Bazley's bounds for two electrons on a sphere

Two electrons on the surface of a sphere in ℝ³ have H = −½(∇₁² + ∇₂²) + V, with V = 3/r along the chord r, for unit radius. For a radius of 3 bohr the energy is E/9 hartree. E is the third level of symmetry ¹D°, whose states are functions of r times (x₁y₂ − x₂y₁)(z₁ − z₂) + (x₁z₂ − x₂z₁)(y₁ − y₂).

Bounds are rounded outwards (lower ones down, upper ones up). Gaps and other percentages come from the printed numbers.

Write the state as f(r) times the free state with orbital momenta 1 and 2. On f, H = 4 + K + V, and means ⟨…⟩ have the weight r⁵(4 − r²) on [0, 2]. Here Krᵏ = ¼k(k + 8) rᵏ − k(k + 4) rᵏ⁻², so Kr² = −12 + 5r² and Kr⁴ = −32r² + 12r⁴. ⟨Krᵏ⟩ = 0 and ⟨r⟩ = 32/21 give ⟨r²⟩ = 12/5, ⟨r³⟩ = 128/33, ⟨r⁴⟩ = 32/5, ⟨r⁵⟩ = 1536/143, ⟨r⁶⟩ = 128/7, ⟨r⁷⟩ = 2048/65, ⟨r⁸⟩ = 384/7 and ⟨r⁹⟩ = 8192/85.

K has eigenfunctions f₀ = 1, f₁ = 1 − (5/12)r² and f₂ = 1 − r² + (7/32)r⁴, at 0, 5 and 12, and ⟨f₁²⟩ = ⟨1 − (5/6)r² + (25/144)r⁴⟩ = 1 − 2 + 10/9 = 1/9 and ⟨f₂²⟩ = ⟨1 − 2r² + (23/16)r⁴ − (7/16)r⁶ + (49/1024)r⁸⟩ = 1 − 24/5 + 46/5 − 8 + 21/8 = 1/40. If P projects on the first n, Schwarz's inequality gives Bazley's V ≥ P(PV⁻¹P)⁻¹P. K plus this smaller operator is an n × n matrix with all other levels untouched, so its levels are lower bounds. V⁻¹ = r/3 needs
⟨f₀|r|f₀⟩ = ⟨r⟩ = 32/21
⟨f₀|r|f₁⟩ = ⟨r − (5/12)r³⟩ = 32/21 − 160/99 = −64/693
⟨f₁|r|f₁⟩ = ⟨r − (5/6)r³ + (25/144)r⁵⟩ = 32/21 − 320/99 + 800/429 = 128/819
⟨f₀|r|f₂⟩ = ⟨r − r³ + (7/32)r⁵⟩ = 32/21 − 128/33 + 336/143 = −16/3003
⟨f₁|r|f₂⟩ = ⟨r − (17/12)r³ + (61/96)r⁵ − (35/384)r⁷⟩ = 32/21 − 544/99 + 976/143 − 112/39 = −160/9009
⟨f₂|r|f₂⟩ = ⟨r − 2r³ + (23/16)r⁵ − (7/16)r⁷ + (49/1024)r⁹⟩ = 32/21 − 256/33 + 2208/143 − 896/65 + 392/85 = 2888/85085.
Normalized, V⁻¹ ≈ [[0.5079, −0.09235, −0.01123], [−0.09235, 0.4689, −0.1123], [−0.01123, −0.1123, 0.4526]], which is inverted before rounding.
For n = 3, inverting and adding K gives [[2.053, 0.443, 0.161], [0.443, 7.363, 0.598], [0.161, 0.598, 14.362]], with third eigenvalue 14.416 < 21, so E − 4 ≥ 14.415.

Rayleigh–Ritz in the same functions gives upper bounds. Here are the bounds on E − 4, with gaps relative to V's shift of this level, about 2.63.
n | lower | upper | gap
3 | 14.415 | 14.745 | 13%
4 | 14.583 | 14.646 | 2.4%
8 | 14.6321 | 14.6346 | 0.095%
16 | 14.63429 | 14.63440 | 0.0042%
32 | 14.6343860 | 14.6343899 | 0.00015%
The last step divides the gap by 0.0042/0.00015 ≈ 28 ≈ 2^4.8, and 97% of the rest is the lower bound's, measured from the middle of the final enclosure. Even functions miss the cusp f′(0)/f(0) = 3/5. Inner projections and Rayleigh–Ritz on 8 powers of r, odd ones included (30 ms), give 14.63438980130 ≤ E − 4 ≤ 14.63438980135. Altogether 18.63438980130 ≤ E ≤ 18.63438980135.